Rydberg blockade on an 11-site patch of the square lattice, at detuning Δ = 2

11 atoms sit on a square grid of spacing 1 (dots are empty):
  .  1  .  .  .
  2  3  4  5  6
  7  8  9 10 11
A radius of 1.2 blockades 14 pairs: 1–3, 2–3, 2–7, 3–4, 3–8, 4–5, 4–9, 5–6, 5–10, 6–11, 7–8, 8–9, 9–10, 10–11. No such pair may be doubly excited. In units of half the Rabi frequency, H = −Σ σˣᵢ − Δk on the allowed configurations, where k counts excited atoms and Δ = 2. Bound the lowest energy E₀.

Bounds, including those on Hψ/ψ, ⟨k⟩ and the cliques' levels, are rounded outwards (lower ones down, upper ones up). Widths come from the printed bounds.

Keeping the blockade only inside the cliques {1,3}, {2,7}, {4,5}, {6}, {8,9}, {10,11} enlarges the space, which can only lower the energy. Each clique is then a superatom whose drive grows as √size, with lowest level −(2 + √(4 + 4×2))/2 > −2.733 and −(2 + √(4 + 4×1))/2 > −2.415, so E₀ ≥ −5×2.733 − 2.415 = −16.08.

Off-diagonal elements are ≤ 0, so E₀ ≥ min Hψ/ψ for any ψ > 0 (Barta). The N(k) configurations with k excitations leave at most F(k) atoms free to be excited. Take ψ = 1.46ᵏ. Then Hψ/ψ (last column) is lowest for an excited set that leaves the most free:
k | N | such a set | its free atoms | F | −k/1.46 − 2k − 1.46F ≥
0 | 1 | {} | {1…11} | 11 | −16.06
1 | 11 | {1} | {2,4…11} | 9 | −15.83
2 | 41 | {1,2} | {4,5,6,8,9,10,11} | 7 | −15.59
3 | 64 | {1,2,8} | {4,5,6,10,11} | 5 | −15.36
4 | 44 | {1,2,4,8} | {6,10,11} | 3 | −15.12
5 | 12 | {1,2,4,6,8} | {10} | 1 | −14.89
6 | 1 | {1,2,4,6,8,10} | {} | 0 | −16.11
So this ψ gives E₀ ≥ −16.11. From above, ψ = 3.1ᵏ weights the rows by N×9.61ᵏ ≈ 1, 106, 3786, 56,800, 375,272, 983,554, 787,663. The unrounded weights give ⟨k⟩ ≥ 5.130, so E₀ ≤ −(2 + 2/3.1)⟨k⟩ ≤ −13.56.

Now let ψ be any function of k. Barta gives E₀ ≥ −15.25 if every ratio r(k) = ψ(k+1)/ψ(k) has F(k)r(k) ≤ 15.25 − 2k − k/r(k−1). Rounding each down:
  r(0) = 15.25/11 → 1.386
  r(1) = (15.25 − 2 − 1/1.386)/9 → 1.392
  r(2) = (15.25 − 4 − 2/1.392)/7 → 1.401
  r(3) = (15.25 − 6 − 3/1.401)/5 → 1.421
  r(4) = (15.25 − 8 − 4/1.421)/3 → 1.478
  r(5) = (15.25 − 10 − 5/1.478)/1 → 1.867
and finally 15.25 − 12 − 6/1.867 ≈ 0.036 ≥ 0. This is a tridiagonal eigenproblem with squared off-diagonals (k+1)F(k) = 11, 18, 21, 20, 15, 6. Rayleigh's upper bound replaces F(k) by its mean (k+1)N(k+1)/N(k), giving 11, 2²×41/11 ≈ 14.9, 3²×64/41 ≈ 14.0, 4²×44/64 ≈ 11.0, 5²×12/44 ≈ 6.82, 6²×1/12 ≈ 3.00.

Or each excited atom brings its own factor:
atoms | neighbours | factor | true occupation ≈
1 | 1: {3} | 1.78 | 0.85
2 | 2: {3,7} | 1.78 | 0.85
6 | 6: {5,11} | 1.78 | 0.84
7 | 7: {2,8} | 0.93 | 0.003
11 | 11: {6,10} | 0.93 | 0.004
4 | 4: {3,5,9} | 1.78 | 0.85
5 | 5: {4,6,10} | 0.93 | 0.0004
8 | 8: {3,7,9} | 1.78 | 0.85
9 | 9: {4,8,10} | 0.93 | 0.0002
10 | 10: {5,9,11} | 1.78 | 0.84
3 | 3: {1,2,4,8} | 0.93 | <0.0001
Of the 174 configurations, none is worse than the first of these three:
  {3,5,7,9,11} excited, none free: −10 − 5/0.93 ≥ −15.377
  {1,2,4,6,8,10} excited, none free: −12 − 6/1.78 ≥ −15.371
  none excited, all free: −6×1.78 − 5×0.93 ≥ −15.330
So E₀ ≥ −15.377, against −16.11 with one factor.

Barta's and Rayleigh's bounds, each optimized separately, with parameters counted after symmetry and widths relative to the 2.5036 that driving provably gains below −12:
  ψ(k), from the two tridiagonal eigenvalues (6 parameters): [−15.2415, −13.6360], 64%
  a factor per excited atom (11 parameters): [−15.3637, −14.5025], 34%
  × a function of k (16 parameters): [−14.8493, −14.5027], 14%
  × a factor per free atom (26 parameters, 0.2 s): [−14.5169, −14.5036], 0.53%
  × pair factors at distance 2 in the blockade graph (39 parameters, 0.1 s): [−14.5107, −14.5036], 0.28%
  eigenvector (all 174 configurations): [−14.5037, −14.5036]

Eigenvectors also give E₀ ≥ −13.2504 at Δ = 1.75 and −15.7937 at 2.25. By concavity in Δ, the ground state's ⟨k⟩ lies between 4(14.5036 − 13.2504) = 5.0128 and 4(15.7937 − 14.5036) = 5.1604. So a measurement finds the one maximum independent set with probability ≥ ⟨k⟩ − 5 ≥ 0.0128 (numerically 0.38).